Raising a lower bound one three-body moment at a time: one C–C π bond and one C–C σ bond of 1-azabutadiene with its H5–C1–C2–C3 dihedral at 92°

1-azabutadiene (C₃H₅N, SMILES C=CC=N, with its heavy atoms numbered from the left), turned about its C1–C2 bond so that the dihedral H5–C1–C2–C3 is 92° (from 180°). Bond lengths in Å: C1–C2 1.33; C2–C3 1.46. We keep 4 electrons in 4 atom-centred combinations of RHF/6-31G* orbitals, and freeze the other 26. They are 1 = sp(C2→C3), 2 = sp(C3→C2), 3 = p(C1), 4 = p(C2).

Let a_p and b_p remove an up and a down electron from orbital p, and E_pq = a_p†a_q + b_p†b_q. Then H = Σ h_pq E_pq + ½ Σ (pq|rs) (E_pq E_rs − δ_qr E_ps) is defined by these rounded integrals, with h_pq = h_qp and (pq|rs) = (qp|rs) = (rs|pq). Any others are set to zero. That can drop small repulsion integrals, apart from their mean field, which we add to h. With that and the rounding, this H is only a model of the active space. Energies are in millihartree.
h11 = −1864, h22 = −1623, h33 = −1226, h44 = −1666, h12 = −530, h13 = −73, h14 = −23, h23 = 23, h24 = −100, h34 = −101
(11|11) = 817, (11|22) = 520, (11|33) = 318, (11|44) = 598, (22|22) = 833, (22|33) = 250, (22|44) = 392, (33|33) = 577, (33|44) = 327, (44|44) = 588
(12|12) = 15, (13|13) = 3, (14|14) = 65, (23|23) = 3, (24|24) = 7, (34|34) = 6
(11|12) = 20, (11|13) = −16, (11|14) = 12, (11|23) = −2, (11|24) = 4, (11|34) = −18, (22|12) = 21, (22|13) = −11, (22|14) = 21, (22|23) = −2, (22|24) = 12, (22|34) = 3, (33|13) = 2, (33|14) = 9, (33|23) = 6, (33|24) = −2, (33|34) = −17, (44|12) = 2, (44|13) = −4, (44|14) = 17, (44|34) = −15
(12|13) = −2, (12|14) = 2, (12|24) = 2, (13|14) = −5, (14|23) = 4, (14|24) = 7, (23|24) = 3

E₀ is the lowest energy of this finite-basis H for N↑ = 2 up and N↓ = 2 down electrons. Write u_p = a_p†a_p and d_p = b_p†b_p for the occupations. ⟨H⟩ is linear in the moments, the expectation values of normal-ordered products, which make up the reduced density matrices (RDMs). As H is real, we can take the state to be real, so that a product and its adjoint have the same moment. We also average every state over exchanging up and down, so that ⟨d1⟩ = ⟨u1⟩ and so on. Minimizing ⟨H⟩ over all values of the moments that meet a chosen set of necessary conditions is a semidefinite program, and gives a lower bound (the variational 2-RDM method, or bootstrap).

The N-representability conditions that we impose are:
- Sum rules: ⟨(N↑ − 2)X⟩ = ⟨(N↓ − 2)X⟩ = 0, where X is 1, a_p†a_q or b_p†b_q.
- Products of occupations have the moments of some probability distribution over determinants. Any other moment has the box bounds ±0.5.
- The square O†O has ⟨O†O⟩ ≥ 0 for every real combination O of the operators in a chosen basis, so that their moment matrix ⟨A†B⟩ is positive semidefinite. It has a block for each way of changing N↑ and N↓, up to exchanging them: a†a (with b†b and 1), a†b, aa, ba, a†a†, a†b†, a and a†. Complete blocks give the P (pair), Q (hole pair) and G (particle–hole) conditions.

This H is small enough to diagonalize, so we do that first. To make a trial state, we take the main kets of the exact lowest state, and optimize and round their amplitudes. This trial state, which we don't normalize, gives an upper bound. In its kets, pq creates the singlet pair a_p†b_q† + a_q†b_p†, and pp creates a_p†b_p†.
ψ = 50|12 34⟩ + 43|11 34⟩ + 41|22 34⟩ + 34|12 44⟩ + 30|22 44⟩ + 28|11 44⟩ + 27|12 33⟩ + 26|11 33⟩ + 20|22 33⟩ − 3|13 22⟩ + 3|14 23⟩ + 2|11 23⟩ − 2|11 24⟩ − 2|13 44⟩ − 2|24 33⟩
Its energy is U ≈ −5045.854, and its correlation energy, counted from the determinant of its most occupied natural orbitals, is 44. The orbitals hold 1.02, 0.98, 0.94 and 1.06 electrons. By the gap we mean U minus the lower bound, and by a gain or loss a rise or fall of the lower bound.

Let T be a product that moves one or two electrons, and let Π project on a pattern of occupations of some spin orbitals that T leaves alone, its spectators. The Cauchy–Schwarz inequality gives |⟨ΠT⟩| ≤ √(⟨ΠT†T⟩⟨ΠTT†⟩), which is the condition from a 2×2 moment matrix. For T = a1†a2, say, T†T = u2(1 − u1) and TT† = u1(1 − u2). So the right side has the probabilities of the determinants that ΠT acts on and leads to, and our distribution gives both. With one spectator for a T that moves two electrons, or two for a T that moves one, the left sides for all the patterns share a single new three-body moment z: the average of T times the spectators' occupations. Each confines z to an interval, and if the intervals don't meet, the minimizer is ruled out.

We start with these operators in the basis:
Complete blocks: a†a†, a†b†
The bound is then −5161.1.

At each step we add one three-body moment with its inequalities. A candidate's conflict is the highest lower end of its intervals minus the lowest upper end, which is never positive in a true state. We work it out for every new moment whose patterns can all occur. Where it is positive, we shortlist the moments with the largest conflicts, the best by a cheap score that uses ψ, and a few at random. We try each candidate by solving again, and keep the best. Those that we show or work through are picked afterwards: the winner, and a random sample of the others. Choices are made before rounding, and ties or very near ties are broken arbitrarily. Gains, losses and computed bounds follow from the rounded gaps, so a very small gain or loss shows as zero. Moments, matrix entries, weights and other diagnostics are each rounded from unrounded values, so they can disagree in the last digits, or show as zero when small. Numbers are computed in floating point unless they are called proved. Proved bounds are rounded outwards, and the windows between them come from the printed numbers, as do percentages. By the minimizer we mean the optimal moments, taken near their analytic centre if they aren't unique.

Step 1. The gap is 115.2. We try 19 candidates, and show 11.
The off-diagonal moments that lower the minimizer's energy most, relative to ψ, are ⟨a1†b4†b1a4⟩ = −0.20 (−0.01 in ψ; coefficient 130 in ⟨H⟩, counting every term with this moment), ⟨a1†b1†b4a4⟩ = −0.11 (0.00 in ψ; coefficient 130 in ⟨H⟩), ⟨a1†b2†b3a4⟩ = −0.36 (0.00 in ψ; coefficient 16 in ⟨H⟩) and ⟨a1†b1†b4a3⟩ = 0.25 (0.00 in ψ; coefficient −20 in ⟨H⟩).
The minimizer's likeliest determinants, leaving out mirror images, have these probabilities (and in ψ): u1u4d2d3 0.18 (0.11), u1u3d2d4 0.16 (0.10), u1u3d1d3 0.052 (0.029), u2u4d2d4 0.042 (0.039), u2u3d2d4 0.032 (0.073), u1u3d1d4 0.032 (0.080), u2u4d3d4 0.028 (0.0000).
(a) Take T = a1†a2 and z = ⟨d1d3T⟩. The minimizer has ⟨T⟩ = 0.480 (0.493 in ψ; coefficient −2120 in ⟨H⟩), ⟨d1T⟩ = 0.229 (0.253 in ψ; coefficient 80 in ⟨H⟩) and ⟨d3T⟩ = 0.220 (0.230 in ψ; coefficient 0 in ⟨H⟩).
For d1 = 1 and d3 = 1, |z| ≤ √(0.165 × 0.0837) = 0.118.
For d1 = 1 and d3 = 0, |⟨d1T⟩ − z| ≤ √(0.184 × 0.0436) = 0.090, so 0.139 ≤ z ≤ 0.319.
For d1 = 0 and d3 = 1, |⟨d3T⟩ − z| ≤ √(0.0662 × 0.184) = 0.110, so 0.110 ≤ z ≤ 0.330.
For d1 = 0 and d3 = 0, |⟨T⟩ − ⟨d1T⟩ − ⟨d3T⟩ + z| ≤ √(0.0746 × 0.165) = 0.111, so −0.142 ≤ z ≤ 0.080.
The conflict is 0.059, and adding z gains 18.2.
(b) Take T = a3†a4 and z = ⟨d1d3T⟩. The minimizer has ⟨T⟩ = 0.417 (0.446 in ψ; coefficient −404 in ⟨H⟩), ⟨d1T⟩ = 0.176 (0.23 in ψ; coefficient −72 in ⟨H⟩) and ⟨d3T⟩ = 0.261 (0.20 in ψ; coefficient −68 in ⟨H⟩).
For d1 = 1 and d3 = 1, |z| ≤ √(0.191 × 0.0580) = 0.105.
For d1 = 1 and d3 = 0, |⟨d1T⟩ − z| ≤ √(0.0115 × 0.216) = 0.050, so 0.126 ≤ z ≤ 0.226.
For d1 = 0 and d3 = 1, |⟨d3T⟩ − z| ≤ √(0.238 × 0.0120) = 0.053, so 0.208 ≤ z ≤ 0.314.
For d1 = 0 and d3 = 0, |⟨T⟩ − ⟨d1T⟩ − ⟨d3T⟩ + z| ≤ √(0.0481 × 0.191) = 0.096, so −0.076 ≤ z ≤ 0.116.
The conflict is 0.103, and adding z gains 23.3.
Other candidates:
T | spectators | conflict | gain
a1†a2 | u3, d2 | 0.069 | 22.3
a1†a2 | d2, d3 | 0.071 | 20.7
a1†a2†a4a3 | d2 | 0.00034 | 0.0
a1†a2†a4a3 | d4 | 0.00034 | 0.0
a3†a4 | u1, d3 | 0.10 | 21.7
a1†b2†b3a4 | u2 | 0.36 | 13.5
a1†b2†b4a3 | u4 | 0.36 | 13.0
a1†b2†b4a3 | d3 | 0.36 | 13.3
a2†b4†b3a4 | u1 | 0.0047 | 0.0
We keep T = a3†a4 with spectators d1 and d3.

Step 2. The gap is 91.9. We try 19 candidates, and show 7.
(a) Take T = a1†b2†b3a4 and z = ⟨u2T⟩. The minimizer has ⟨T⟩ = −0.33 (0.00 in ψ; coefficient 16 in ⟨H⟩).
For u2 = 1, |z| ≤ √(0.16 × 0) = 0.00.
For u2 = 0, |⟨T⟩ − z| ≤ √(0 × 0.14) = 0.00, so −0.33 ≤ z ≤ −0.33.
The conflict is 0.33, and adding z gains 12.9.
(b) Take T = a1†b4†b1a4 and z = ⟨u3T⟩. The minimizer has ⟨T⟩ = −0.223 (−0.01 in ψ; coefficient 130 in ⟨H⟩).
For u3 = 1, |z| ≤ √(0.0019 × 0.136) = 0.016.
For u3 = 0, |⟨T⟩ − z| ≤ √(0.136 × 0.0019) = 0.016, so −0.239 ≤ z ≤ −0.207.
The conflict is 0.191, and adding z gains 19.2.
Other candidates:
T | spectators | conflict | gain
a1†a2 | u3, d2 | 0.063 | 20.6
a1†a2 | u4, d2 | 0.063 | 20.6
a1†b2†b3a4 | u3 | 0.33 | 12.9
a1†b2†b4a3 | d1 | 0.32 | 11.6
a1†b4†b3a2 | u3 | 0.025 | 2.3
We keep T = a1†a2 with spectators u3 and d2.

Step 3. The gap is 71.3. We try 16 candidates, and show 9.
Off the diagonal, the energy is lowered most by ⟨a1†b4†b1a4⟩ = −0.23 (−0.01 in ψ; coefficient 130 in ⟨H⟩), ⟨a1†b1†b4a4⟩ = −0.18 (0.00 in ψ; coefficient 130 in ⟨H⟩), ⟨a1†b1†b4a3⟩ = 0.26 (0.00 in ψ; coefficient −20 in ⟨H⟩) and ⟨a1†b2†b3a4⟩ = −0.30 (0.00 in ψ; coefficient 16 in ⟨H⟩).
(a) Take T = a1†b1†b4a4 and z = ⟨u3T⟩. The minimizer has ⟨T⟩ = −0.184 (0.00 in ψ; coefficient 130 in ⟨H⟩).
For u3 = 1, |z| ≤ √(0 × 0.059) = 0.000.
For u3 = 0, |⟨T⟩ − z| ≤ √(0.073 × 0) = 0.000, so −0.184 ≤ z ≤ −0.184.
The conflict is 0.184, and adding z gains 18.8.
(b) Take T = a1†b4†b1a4 and z = ⟨u2T⟩. The minimizer has ⟨T⟩ = −0.23 (−0.01 in ψ; coefficient 130 in ⟨H⟩).
For u2 = 1, |z| ≤ √(0.11 × 0.00045) = 0.01.
For u2 = 0, |⟨T⟩ − z| ≤ √(0.00045 × 0.11) = 0.01, so −0.24 ≤ z ≤ −0.22.
The conflict is 0.21, and adding z gains 21.9.
Other candidates:
T | spectators | conflict | gain
a3†a4 | d1, d4 | 0.021 | 1.0
a1†b1†b4a3 | u4 | 0.26 | 14.7
a1†b1†b4a4 | u2 | 0.18 | 18.8
a1†b2†b3a4 | u2 | 0.30 | 13.2
a1†b2†b4a3 | u2 | 0.28 | 12.1
a1†b2†b4a3 | u4 | 0.28 | 12.1
a1†b4†b2a4 | d3 | 0.24 | 21.0
We keep T = a1†b4†b1a4 with spectator u2.

Step 4. The gap is 49.4. We try 18 candidates, and show 8.
The minimizer's likeliest determinants, leaving out mirror images, have these probabilities (and in ψ): u1u4d2d3 0.16 (0.11), u1u3d2d4 0.12 (0.10), u2u4d2d4 0.091 (0.039), u1u3d1d3 0.081 (0.029), u1u4d1d4 0.042 (0.034), u1u3d1d4 0.041 (0.080), u2u3d2d3 0.040 (0.017).
Take T = a1†b2†b3a4 and z = ⟨d1T⟩. The minimizer has ⟨T⟩ = −0.29 (0.00 in ψ; coefficient 16 in ⟨H⟩).
For d1 = 1, |z| ≤ √(0.12 × 0) = 0.00.
For d1 = 0, |⟨T⟩ − z| ≤ √(0 × 0.12) = 0.00, so −0.29 ≤ z ≤ −0.29.
The conflict is 0.29, and adding z gains 9.2.
Other candidates:
T | spectators | conflict | gain
a1†b1†b4a3 | u4 | 0.25 | 12.2
a1†b1†b4a3 | d2 | 0.25 | 12.3
a1†b1†b4a4 | u2 | 0.15 | 16.9
a1†b1†b4a4 | u3 | 0.15 | 16.9
a1†b2†b3a4 | u3 | 0.29 | 9.1
a1†b2†b4a3 | u4 | 0.29 | 9.0
a2†b2†b4a3 | d3 | 0.24 | 7.8
We keep T = a1†b1†b4a4 with spectator u2.

Step 5. The gap is 32.5. We try 19 candidates, and show 8.
Off the diagonal, the energy is lowered most by ⟨a1†a3⟩ = 0.029 (0.002 in ψ; coefficient −292 in ⟨H⟩), ⟨a1†b4†b1a4⟩ = −0.06 (−0.01 in ψ; coefficient 130 in ⟨H⟩), ⟨d1a1†a3⟩ = 0.08 (0.00 in ψ; coefficient −64 in ⟨H⟩) and ⟨a1†b1†b4a3⟩ = 0.22 (0.00 in ψ; coefficient −20 in ⟨H⟩).
(a) Take T = a1†b1†b4a3 and z = ⟨d3T⟩. The minimizer has ⟨T⟩ = 0.22 (0.00 in ψ; coefficient −20 in ⟨H⟩).
For d3 = 1, |z| ≤ √(0 × 0.065) = 0.00.
For d3 = 0, |⟨T⟩ − z| ≤ √(0.040 × 0) = 0.00, so 0.22 ≤ z ≤ 0.22.
The conflict is 0.22, and adding z gains 5.0.
(b) Take T = a1†b3†b2a4 and z = ⟨d1T⟩. The minimizer has ⟨T⟩ = −0.26 (0.01 in ψ; coefficient 16 in ⟨H⟩).
For d1 = 1, |z| ≤ √(0.0065 × 0.054) = 0.02.
For d1 = 0, |⟨T⟩ − z| ≤ √(0.090 × 0.0069) = 0.02, so −0.28 ≤ z ≤ −0.24.
The conflict is 0.22, and adding z gains 5.7.
Other candidates:
T | spectators | conflict | gain
a1†a3 | d3, d4 | 0.10 | 0.4
a1†b1†b4a3 | d2 | 0.22 | 5.0
a1†b2†b3a4 | u2 | 0.24 | 3.9
a1†b2†b3a4 | d1 | 0.22 | 3.6
a1†b2†b3a4 | d4 | 0.22 | 3.6
a1†b3†b2a4 | d4 | 0.22 | 5.7
We keep T = a1†b3†b2a4 with spectator d1.

Step 6. The gap is 26.75. We try 19 candidates, and show 10.
(a) Take T = a2†a3 and z = ⟨d1d2T⟩. The minimizer has ⟨T⟩ = −0.01 (0.003 in ψ; coefficient 92 in ⟨H⟩), ⟨d1T⟩ = −0.15 (0.00 in ψ; coefficient −8 in ⟨H⟩) and ⟨d2T⟩ = −0.07 (0.01 in ψ; coefficient −8 in ⟨H⟩).
For d1 = 1 and d2 = 1, |z| ≤ √(0.0073 × 0) = 0.00.
For d1 = 1 and d2 = 0, |⟨d1T⟩ − z| ≤ √(0.115 × 0.14) = 0.13, so −0.28 ≤ z ≤ −0.02.
For d1 = 0 and d2 = 1, |⟨d2T⟩ − z| ≤ √(0.113 × 0.13) = 0.12, so −0.19 ≤ z ≤ 0.05.
For d1 = 0 and d2 = 0, |⟨T⟩ − ⟨d1T⟩ − ⟨d2T⟩ + z| ≤ √(0.00064 × 0.0065) = 0.00, so −0.21 ≤ z ≤ −0.21.
The conflict is 0.21, and adding z gains 0.35.
(b) Take T = a1†b2†b4a3 and z = ⟨u2T⟩. The minimizer has ⟨T⟩ = −0.23 (0.00 in ψ; coefficient 0 in ⟨H⟩).
For u2 = 1, |z| ≤ √(0.16 × 0) = 0.00.
For u2 = 0, |⟨T⟩ − z| ≤ √(0 × 0.16) = 0.00, so −0.23 ≤ z ≤ −0.23.
The conflict is 0.23, and adding z gains 3.72.
Other candidates:
T | spectators | conflict | gain
a1†a3 | u2, d4 | 0.11 | 0.32
a1†a3 | u4, d4 | 0.11 | 0.32
a1†a3 | d1, d4 | 0.21 | 0.39
a1†a3 | d3, d4 | 0.24 | 0.53
a2†a4 | u3, d2 | 0.042 | 0.05
a2†a4 | d3, d4 | 0.10 | 0.10
a1†b2†b4a3 | d3 | 0.23 | 3.72
a1†b4†b3a3 | u4 | 0.061 | 0.20
We keep T = a1†b2†b4a3 with spectator u2.

Step 7. The gap is 23.03. We try 15 candidates, and show 8.
Off the diagonal, the energy is lowered most by ⟨a2†a4⟩ = 0.037 (0.011 in ψ; coefficient −400 in ⟨H⟩), ⟨d1a1†a3⟩ = 0.15 (0.00 in ψ; coefficient −64 in ⟨H⟩), ⟨d2a1†a4⟩ = −0.10 (−0.01 in ψ; coefficient 84 in ⟨H⟩) and ⟨a1†b4†b1a4⟩ = −0.06 (−0.01 in ψ; coefficient 130 in ⟨H⟩).
The minimizer's likeliest determinants, leaving out mirror images, have these probabilities (and in ψ): u1u4d2d3 0.16 (0.11), u1u3d2d4 0.12 (0.10), u2u4d2d4 0.093 (0.039), u1u3d1d3 0.058 (0.029), u1u3d1d4 0.056 (0.080), u2u3d2d3 0.036 (0.017), u2u3d2d4 0.033 (0.073).
(a) Take T = a2†a3 and z = ⟨d3d4T⟩. The minimizer has ⟨T⟩ = −0.01 (0.003 in ψ; coefficient 92 in ⟨H⟩), ⟨d3T⟩ = 0.07 (0.01 in ψ; coefficient 24 in ⟨H⟩) and ⟨d4T⟩ = 0.15 (−0.01 in ψ; coefficient 0 in ⟨H⟩).
For d3 = 1 and d4 = 1, |z| ≤ √(0.00060 × 0.0072) = 0.00.
For d3 = 1 and d4 = 0, |⟨d3T⟩ − z| ≤ √(0.058 × 0.15) = 0.09, so −0.02 ≤ z ≤ 0.16.
For d3 = 0 and d4 = 1, |⟨d4T⟩ − z| ≤ √(0.17 × 0.110) = 0.14, so 0.01 ≤ z ≤ 0.29.
For d3 = 0 and d4 = 0, |⟨T⟩ − ⟨d3T⟩ − ⟨d4T⟩ + z| ≤ √(0.0074 × 0.00024) = 0.00, so 0.23 ≤ z ≤ 0.23.
The conflict is 0.23, and adding z gains 0.65.
(b) Take T = a2†a4 and z = ⟨d3d4T⟩. The minimizer has ⟨T⟩ = 0.037 (0.011 in ψ; coefficient −400 in ⟨H⟩), ⟨d3T⟩ = −0.023 (0.009 in ψ; coefficient −8 in ⟨H⟩) and ⟨d4T⟩ = −0.056 (0.00 in ψ; coefficient 0 in ⟨H⟩).
For d3 = 1 and d4 = 1, |z| ≤ √(0.00059 × 0.0067) = 0.002.
For d3 = 1 and d4 = 0, |⟨d3T⟩ − z| ≤ √(0.214 × 0.0367) = 0.089, so −0.112 ≤ z ≤ 0.066.
For d3 = 0 and d4 = 1, |⟨d4T⟩ − z| ≤ √(0.0490 × 0.191) = 0.097, so −0.153 ≤ z ≤ 0.041.
For d3 = 0 and d4 = 0, |⟨T⟩ − ⟨d3T⟩ − ⟨d4T⟩ + z| ≤ √(0.0067 × 0.00024) = 0.001, so −0.117 ≤ z ≤ −0.115.
The conflict is 0.113, and adding z gains 0.22.
Other candidates:
T | spectators | conflict | gain
a1†a3 | u2, d1 | 0.12 | 0.74
a1†a3 | u2, d4 | 0.16 | 1.06
a1†a3 | u4, d1 | 0.12 | 0.74
a1†a3 | d2, d3 | 0.17 | 0.46
a1†a3 | d3, d4 | 0.26 | 0.87
a2†a4 | d1, d2 | 0.11 | 0.22
We keep T = a1†a3 with spectators u2 and d4.

Step 8. The gap is 21.97. We try 17 candidates, and show 10.
Take T = a2†b4†b3a4 and z = ⟨u1T⟩. The minimizer has ⟨T⟩ = −0.124 (−0.01 in ψ; coefficient 0 in ⟨H⟩).
For u1 = 1, |z| ≤ √(0.22 × 0) = 0.000.
For u1 = 0, |⟨T⟩ − z| ≤ √(0 × 0.19) = 0.000, so −0.124 ≤ z ≤ −0.124.
The conflict is 0.124, and adding z gains 0.54.
Other candidates:
T | spectators | conflict | gain
a1†a3 | d2, d4 | 0.015 | 0.04
a1†a4 | u2, d3 | 0.094 | 0.27
a1†a4 | u3, d3 | 0.094 | 0.27
a1†a4 | d3, d4 | 0.12 | 0.54
a2†a4 | u3, d3 | 0.11 | 0.43
a2†a4 | d1, d2 | 0.14 | 0.82
a2†a4 | d3, d4 | 0.14 | 0.82
a3†a4 | d3, d4 | 0.050 | 2.08
a1†b4†b2a3 | d1 | 0.028 | 0.48
We keep T = a3†a4 with spectators d3 and d4.

Step 9. The gap is 19.89. We try 17 candidates, and show 10.
Off the diagonal, the energy is lowered most by ⟨a1†a3⟩ = 0.026 (0.002 in ψ; coefficient −292 in ⟨H⟩), ⟨a1†b4†b1a4⟩ = −0.05 (−0.01 in ψ; coefficient 130 in ⟨H⟩), ⟨a2†a4⟩ = 0.020 (0.011 in ψ; coefficient −400 in ⟨H⟩) and ⟨d1a1†a3⟩ = 0.04 (0.00 in ψ; coefficient −64 in ⟨H⟩).
Take T = a1†b3†b2a3 and z = ⟨d1T⟩. The minimizer has ⟨T⟩ = 0.125 (0.00 in ψ; coefficient 0 in ⟨H⟩).
For d1 = 1, |z| ≤ √(0.0053 × 0.052) = 0.017.
For d1 = 0, |⟨T⟩ − z| ≤ √(0.035 × 0.0053) = 0.014, so 0.111 ≤ z ≤ 0.139.
The conflict is 0.094, and adding z gains 0.71.
Other candidates:
T | spectators | conflict | gain
a1†a4 | u3, d2 | 0.0050 | 0.01
a1†a4 | d1, d3 | 0.045 | 0.06
a1†a4 | d3, d4 | 0.060 | 0.17
a2†a4 | u1, d1 | 0.029 | 0.15
a2†a4 | u1, d3 | 0.053 | 0.16
a2†a4 | u3, d3 | 0.053 | 0.16
a3†a4 | u1, d4 | 0.0045 | 0.08
a1†b3†b1a3 | u4 | 0.10 | 0.50
a1†b3†b1a4 | d4 | 0.069 | 1.39
We keep T = a1†b3†b1a4 with spectator d4.

With 9 three-body moments, the bound is −5064.35 and the gap is 18.50. We stop here to keep the program small. This is what each of the earlier moments is now worth:
T | spectators | gain when added | loss if removed now
a3†a4 | d1, d3 | 23.3 | 8.06
a1†a2 | u3, d2 | 20.6 | 32.0
a1†b4†b1a4 | u2 | 21.9 | 6.70
a1†b1†b4a4 | u2 | 16.9 | 7.95
a1†b3†b2a4 | d1 | 5.7 | 0.10
a1†b2†b4a3 | u2 | 3.72 | 3.21
a1†a3 | u2, d4 | 1.06 | 1.11
a3†a4 | d3, d4 | 2.08 | 1.82
Adding all the 231 other such moments whose patterns can all occur would leave a gap of 10.81.
For comparison, complete P, Q and G conditions with our distribution over determinants but none of these inequalities would leave a gap of 2.149. Adding the T1 and T2 conditions as well, ⟨O†O + OO†⟩ ≥ 0 for every cubic O, would leave 0.790.

The sum-of-squares certificate for the conditions that we chose, rounded to rational numbers and verified in exact arithmetic, proves E₀ ≥ −5064.36.

With the trial state, we have proved −5064.36 ≤ E₀ ≤ −5045.85, a window of 18.51, or 42% of ψ's correlation energy. Our earlier diagonalization gave E₀ ≈ −5046.64, so the lower bound is off by 17.72 and the upper by 0.79.